The least nuclear charge that holds nine bosons, two of charge −2, three of charge −3 and four of charge −4

In the continuum, bosons of unit mass, two of charge −2, three of charge −3 and four of charge −4, surround a fixed charge Z: H = Σ (pᵢ²/2 − Zqᵢ/rᵢ) + Σ qᵢqⱼ/rᵢⱼ, with qᵢ their charges' magnitudes. Bound Z*, the infimum of the Z at which the bottom E of its spectrum is an eigenvalue.

Bounds are rounded outwards (lower ones down, upper ones up). Gaps come from the printed bounds.

1. Lieb's argument. Let ψ be a normalizable ground state, and take the inner product of (H − E)ψ = 0 with rᵢψ, the weight being cut off far away if need be. The Hamiltonian without particle i is at least E, and the kinetic term is positive, as rp² + p²r > 0 by Hardy's inequality. So Σⱼ qᵢqⱼ⟨rᵢ/rᵢⱼ⟩ < Zqᵢ. Summed over any group, with rᵢ + rⱼ ≥ rᵢⱼ, this gives (Σq)² − Σq² < 2ZΣq. Taking in more and more of the particles:
Charge −4: Z > (16² − 4·16)/32 = 6
Charges −3 and −4: Z > (25² − (3·9 + 4·16))/50 = 10.68
All particles: Z > (29² − (2·4 + 3·9 + 4·16))/58 = 371/29 ≥ 12.79

2. Adding the last particle. Multiply a lowest state of the others by e^(−ζr), whose normalized density has a potential nowhere above ζ. Symmetry needn't be imposed, as the lowest energy is always bosonic. The energy changes by at most ζ²/2 − 2(Z − 27)ζ for a charge −2, ζ²/2 − 3(Z − 26)ζ for a charge −3 and ζ²/2 − 4(Z − 25)ζ for a charge −4. For Z > 27 each can be negative, so E lies below every threshold, and is an eigenvalue by the HVZ theorem.

Result: 12.79 ≤ Z* ≤ 27. Relative to the charge that makes it neutral, 29, the gaps are 72.4% (charge −4), 56.3% (charges −3 and −4) and 49.0% (all particles).

At Z = 30, the best ζ in step 2 shows that removal costs I ≥ 6²/2 for a charge −2, 12²/2 for a charge −3 and 20²/2 for a charge −4. The Hamiltonian without particle i is then at least E + Iᵢ, and step 1 sharpens to Σ Iᵢ⟨rᵢ⟩ < ZΣq − Σ qᵢqⱼ, over pairs. That gives 36⟨r⟩₂ + 216⟨r⟩₃ + 800⟨r⟩₄ < 30·29 − 371 = 499, where the subscript is q. So the mean radii are below 13.9, 2.32 and 0.624.

Second case. Bosons of unit mass, three of charge −2, four of charge −3 and two of charge −4, surround a fixed charge Z: H = Σ (pᵢ²/2 − Zqᵢ/rᵢ) + Σ qᵢqⱼ/rᵢⱼ, with qᵢ their charges' magnitudes.

1. Lieb's argument.
Charge −4: Z > (8² − 2·16)/16 = 2
Charges −3 and −4: Z > (20² − (4·9 + 2·16))/40 = 8.3
All particles: Z > (26² − (3·4 + 4·9 + 2·16))/52 = 149/13 ≥ 11.46

2. Adding the last particle. The energy changes by at most ζ²/2 − 2(Z − 24)ζ for a charge −2, ζ²/2 − 3(Z − 23)ζ for a charge −3 and ζ²/2 − 4(Z − 22)ζ for a charge −4. For Z > 24 each can be negative, so E lies below every threshold, and is an eigenvalue by the HVZ theorem.

Result: 11.46 ≤ Z* ≤ 24. Relative to the charge that makes it neutral, 26, the gaps are 84.6% (charge −4), 60.4% (charges −3 and −4) and 48.2% (all particles).

At Z = 27, the best ζ in step 2 shows that removal costs I ≥ 6²/2 for a charge −2, 12²/2 for a charge −3 and 20²/2 for a charge −4. That gives 54⟨r⟩₂ + 288⟨r⟩₃ + 400⟨r⟩₄ < 27·26 − 298 = 404, where the subscript is q. So the mean radii are below 7.49, 1.41 and 1.01.

Third case. Bosons of unit mass, four of charge −2, one of charge −3 and six of charge −4, surround a fixed charge Z: H = Σ (pᵢ²/2 − Zqᵢ/rᵢ) + Σ qᵢqⱼ/rᵢⱼ, with qᵢ their charges' magnitudes.

1. Lieb's argument.
Charge −4: Z > (24² − 6·16)/48 = 10
Charges −3 and −4: Z > (27² − (9 + 6·16))/54 = 104/9 ≥ 11.55
All particles: Z > (35² − (4·4 + 9 + 6·16))/70 = 552/35 ≥ 15.77

2. Adding the last particle. The energy changes by at most ζ²/2 − 2(Z − 33)ζ for a charge −2, ζ²/2 − 3(Z − 32)ζ for a charge −3 and ζ²/2 − 4(Z − 31)ζ for a charge −4. For Z > 33 each can be negative, so E lies below every threshold, and is an eigenvalue by the HVZ theorem.

Result: 15.77 ≤ Z* ≤ 33. Relative to the charge that makes it neutral, 35, the gaps are 65.7% (charge −4), 61.3% (charges −3 and −4) and 49.2% (all particles).

At Z = 36, the best ζ in step 2 shows that removal costs I ≥ 6²/2 for a charge −2, 12²/2 for a charge −3 and 20²/2 for a charge −4. That gives 72⟨r⟩₂ + 72⟨r⟩₃ + 1200⟨r⟩₄ < 36·35 − 552 = 708, where the subscript is q. So the mean radii are below 9.84, 9.84 and 0.59.

Fourth case. Bosons of unit mass, six of charge −2, three of charge −3 and two of charge −4, surround a fixed charge Z: H = Σ (pᵢ²/2 − Zqᵢ/rᵢ) + Σ qᵢqⱼ/rᵢⱼ, with qᵢ their charges' magnitudes.

1. Lieb's argument.
Charge −4: Z > (8² − 2·16)/16 = 2
Charges −3 and −4: Z > (17² − (3·9 + 2·16))/34 = 115/17 ≥ 6.76
All particles: Z > (29² − (6·4 + 3·9 + 2·16))/58 = 379/29 ≥ 13.06

2. Adding the last particle. The energy changes by at most ζ²/2 − 2(Z − 27)ζ for a charge −2, ζ²/2 − 3(Z − 26)ζ for a charge −3 and ζ²/2 − 4(Z − 25)ζ for a charge −4. For Z > 27 each can be negative, so E lies below every threshold, and is an eigenvalue by the HVZ theorem.

Result: 13.06 ≤ Z* ≤ 27. Relative to the charge that makes it neutral, 29, the gaps are 86.2% (charge −4), 69.8% (charges −3 and −4) and 48.1% (all particles).

At Z = 30, the best ζ in step 2 shows that removal costs I ≥ 6²/2 for a charge −2, 12²/2 for a charge −3 and 20²/2 for a charge −4. That gives 108⟨r⟩₂ + 216⟨r⟩₃ + 400⟨r⟩₄ < 30·29 − 379 = 491, where the subscript is q. So the mean radii are below 4.55, 2.28 and 1.23.